A sum of squares for six Majorana fermions with six couplings

The γᵢ are Hermitian, with γᵢγⱼ + γⱼγᵢ = 2δᵢⱼ, and act on 8 states, of both fermion parities. A string is a Hermitian product such as iγ₁γ₂, and squares to 1. Enclose the lowest eigenvalue E₀ of
  (a) H = −iγ₁γ₆ + iγ₅γ₆ − γ₁γ₂γ₃γ₄ − 2γ₁γ₃γ₄γ₅ + γ₁γ₃γ₅γ₆ + 2γ₂γ₄γ₅γ₆
  (b) H = −4iγ₁γ₆ + 2iγ₅γ₆ − γ₁γ₂γ₃γ₄ − γ₁γ₃γ₄γ₅ − γ₁γ₃γ₅γ₆ + γ₂γ₄γ₅γ₆
  (c) H = −2iγ₁γ₆ − 3iγ₅γ₆ − γ₁γ₂γ₃γ₄ − γ₁γ₃γ₄γ₅ + 4γ₁γ₃γ₅γ₆ + 4γ₂γ₄γ₅γ₆

Bounds are rounded outwards (lower ones down, upper ones up). Unless stated otherwise, percentages come from the rounded numbers as printed.

(a) Giving each term its own lowest eigenvalue, E₀ ≥ −8. The aim is to write the energy as a constant plus squares A†A, whose means cannot be negative. Take
  A₁ = 4 − iγ₁γ₆ + iγ₅γ₆ − 2γ₁γ₂γ₃γ₄ − 2γ₁γ₃γ₄γ₅
    A₁² = 26 − 8iγ₁γ₆ + 8iγ₅γ₆ − 16γ₁γ₂γ₃γ₄ − 16γ₁γ₃γ₄γ₅ − 4iγ₁γ₂γ₃γ₄γ₅γ₆
  A₂ = iγ₁γ₆ − iγ₃γ₅ − iγ₁γ₂γ₄γ₅ + iγ₂γ₃γ₄γ₆
    A₂†A₂ = 4 + 4γ₁γ₃γ₅γ₆ + 4γ₂γ₄γ₅γ₆ + 4γ₁γ₂γ₃γ₄
Let W = A₁² + 2A₂†A₂, and compare it with the energy term by term:
operator | coefficient in W | in 8H
iγ₁γ₆ | −8 | −8
iγ₅γ₆ | 8 | 8
γ₁γ₂γ₃γ₄ | −16 + 2·4 = −8 | −8
γ₁γ₃γ₄γ₅ | −16 | −16
γ₁γ₃γ₅γ₆ | 2·4 = 8 | 8
γ₂γ₄γ₅γ₆ | 2·4 = 8 | 16
iγ₁γ₂γ₃γ₄γ₅γ₆ | −4 | 0
1 | 26 + 2·4 = 34 | 0
So 8H = W − 34 + 8γ₂γ₄γ₅γ₆ + 4iγ₁γ₂γ₃γ₄γ₅γ₆. As ⟨W⟩ ≥ 0 and no string's mean exceeds 1 in size, E₀ ≥ (−34 − 8 − 4)/8 = −23/4 = −5.75.

For an upper bound, start from the state with iγ₁γ₃ = iγ₂γ₄ = iγ₅γ₆ = −1. With c = cos θ and s = sin θ, U = exp(iθG/2) has U†PU = cP + i·sPG if P anticommutes with G. Apply U in turn for
  G = iγ₄γ₆, c₁ = 4/5, s₁ = −3/5
  G = γ₁γ₂γ₄γ₅, c₂ = 40/41, s₂ = 9/41
Only products of the fixed strings have nonzero means in the starting state, so ⟨iγ₁γ₆⟩ = s₂ = 9/41, ⟨iγ₅γ₆⟩ = −c₁c₂ = −32/41, ⟨γ₁γ₂γ₃γ₄⟩ = c₁c₂ = 32/41, ⟨γ₁γ₃γ₄γ₅⟩ = −s₁c₂ = 24/41, ⟨γ₁γ₃γ₅γ₆⟩ = −c₁ = −4/5, ⟨γ₂γ₄γ₅γ₆⟩ = −c₂ = −40/41. This gives ⟨H⟩ = −9/41 − 32/41 − 32/41 − 2·(24/41) − 4/5 + 2·(−40/41) = −1169/205 ≤ −5.7024.

Hence −5.75 ≤ E₀ ≤ −5.7024, a gap of 0.83% of the trial energy's depth below the spectrum's mean (at 0). Numerically (uncertified) E₀ ≈ −5.7115, so the lower bound has 81% of the slack. Of the unrounded lower bound's slack in the ground state, in shares rounded to add up, the squares in turn hold 39%, 1%, and the leftover terms 60%.

(b) Term by term, E₀ ≥ −10. Take
  A₁ = 1 − γ₁γ₂γ₃γ₄ − γ₁γ₃γ₅γ₆ + γ₂γ₄γ₅γ₆
    A₁² = 4 − 4γ₁γ₂γ₃γ₄ − 4γ₁γ₃γ₅γ₆ + 4γ₂γ₄γ₅γ₆
  A₂ = 9γ₂γ₄γ₅γ₆ − 4iγ₂γ₄ − 8iγ₁γ₂γ₄γ₅ − 2γ₁γ₂γ₃γ₆
    A₂†A₂ = 165 + 72iγ₅γ₆ − 144iγ₁γ₆ − 36γ₁γ₃γ₄γ₅
Let W = 9A₁² + A₂†A₂:
operator | in W | in 36H
iγ₁γ₆ | −144 | −144
iγ₅γ₆ | 72 | 72
γ₁γ₂γ₃γ₄ | 9·(−4) = −36 | −36
γ₁γ₃γ₄γ₅ | −36 | −36
γ₁γ₃γ₅γ₆ | 9·(−4) = −36 | −36
γ₂γ₄γ₅γ₆ | 9·4 = 36 | 36
1 | 9·4 + 165 = 201 | 0
So 36H = W − 201. As ⟨W⟩ ≥ 0, E₀ ≥ −67/12 ≥ −5.5834.

For an upper bound, start from the uniform mixture with iγ₃γ₅ = −1, iγ₁γ₆ = 1. Apply U in turn for
  G = iγ₁γ₅, c₁ = 15/17, s₁ = −8/17
  G = iγ₄γ₆, c₂ = 40/41, s₂ = 9/41
Then ⟨iγ₁γ₆⟩ = c₁c₂ = 600/697, ⟨iγ₅γ₆⟩ = s₁c₂ = −320/697, ⟨γ₁γ₂γ₃γ₄⟩ = ⟨γ₂γ₄γ₅γ₆⟩ = 0, ⟨γ₁γ₃γ₄γ₅⟩ = s₂ = 9/41, ⟨γ₁γ₃γ₅γ₆⟩ = c₂ = 40/41. This gives ⟨H⟩ = −4·(600/697) + 2·(−320/697) − 9/41 − 40/41 = −3873/697 ≤ −5.5566.

Hence −5.5834 ≤ E₀ ≤ −5.5566, a gap of 0.48% of the trial energy's depth below the spectrum's mean (at 0). Numerically E₀ ≈ −5.5826, so the upper bound has 97% of the slack. The squares hold 0%, 100%.

(c) Term by term, E₀ ≥ −15. Take
  A₁ = 12γ₁γ₂γ₃γ₄ + 9γ₂γ₄γ₅γ₆ − 2γ₂γ₅ − 3iγ₁γ₃
    A₁†A₁ = 238 + 216γ₁γ₃γ₅γ₆ − 48γ₁γ₃γ₄γ₅ − 72iγ₂γ₄ + 54iγ₁γ₂γ₃γ₄γ₅γ₆
  A₂ = 8 − 2iγ₁γ₆ − 3iγ₅γ₆ − γ₁γ₂γ₃γ₄ + 4γ₂γ₄γ₅γ₆
    A₂² = 94 − 32iγ₁γ₆ − 48iγ₅γ₆ − 16γ₁γ₂γ₃γ₄ + 64γ₂γ₄γ₅γ₆ + 6iγ₁γ₂γ₃γ₄γ₅γ₆ + 24iγ₂γ₄ − 8γ₁γ₃γ₅γ₆
Let W = A₁†A₁ + 3A₂²:
operator | in W | in 48H
iγ₁γ₆ | 3·(−32) = −96 | −96
iγ₅γ₆ | 3·(−48) = −144 | −144
γ₁γ₂γ₃γ₄ | 3·(−16) = −48 | −48
γ₁γ₃γ₄γ₅ | −48 | −48
γ₁γ₃γ₅γ₆ | 216 + 3·(−8) = 192 | 192
γ₂γ₄γ₅γ₆ | 3·64 = 192 | 192
iγ₂γ₄ | −72 + 3·24 = 0 | 0
iγ₁γ₂γ₃γ₄γ₅γ₆ | 54 + 3·6 = 72 | 0
1 | 238 + 3·94 = 520 | 0
So 48H = W − 520 − 72iγ₁γ₂γ₃γ₄γ₅γ₆. Thus E₀ ≥ (−520 − 72)/48 = −37/3 ≥ −12.3334.

For an upper bound, start from the state with iγ₁γ₃ = iγ₂γ₄ = iγ₅γ₆ = 1. Apply U for
  G = iγ₁γ₅, c₁ = 24/25, s₁ = −7/25
Then ⟨iγ₁γ₆⟩ = −s₁ = 7/25, ⟨iγ₅γ₆⟩ = ⟨γ₁γ₂γ₃γ₄⟩ = c₁ = 24/25, ⟨γ₁γ₃γ₄γ₅⟩ = 0, ⟨γ₁γ₃γ₅γ₆⟩ = −1, ⟨γ₂γ₄γ₅γ₆⟩ = −c₁ = −24/25. This gives ⟨H⟩ = −2·(7/25) − 3·(24/25) − 24/25 + 4·(−1) + 4·(−24/25) = −12.24.

Hence −12.3334 ≤ E₀ ≤ −12.24, a gap of 0.76% of the trial energy's depth below the spectrum's mean (at 0). Numerically E₀ ≈ −12.3066, so the upper bound has 71% of the slack. The squares hold 27%, 73%, and the leftover terms 0%.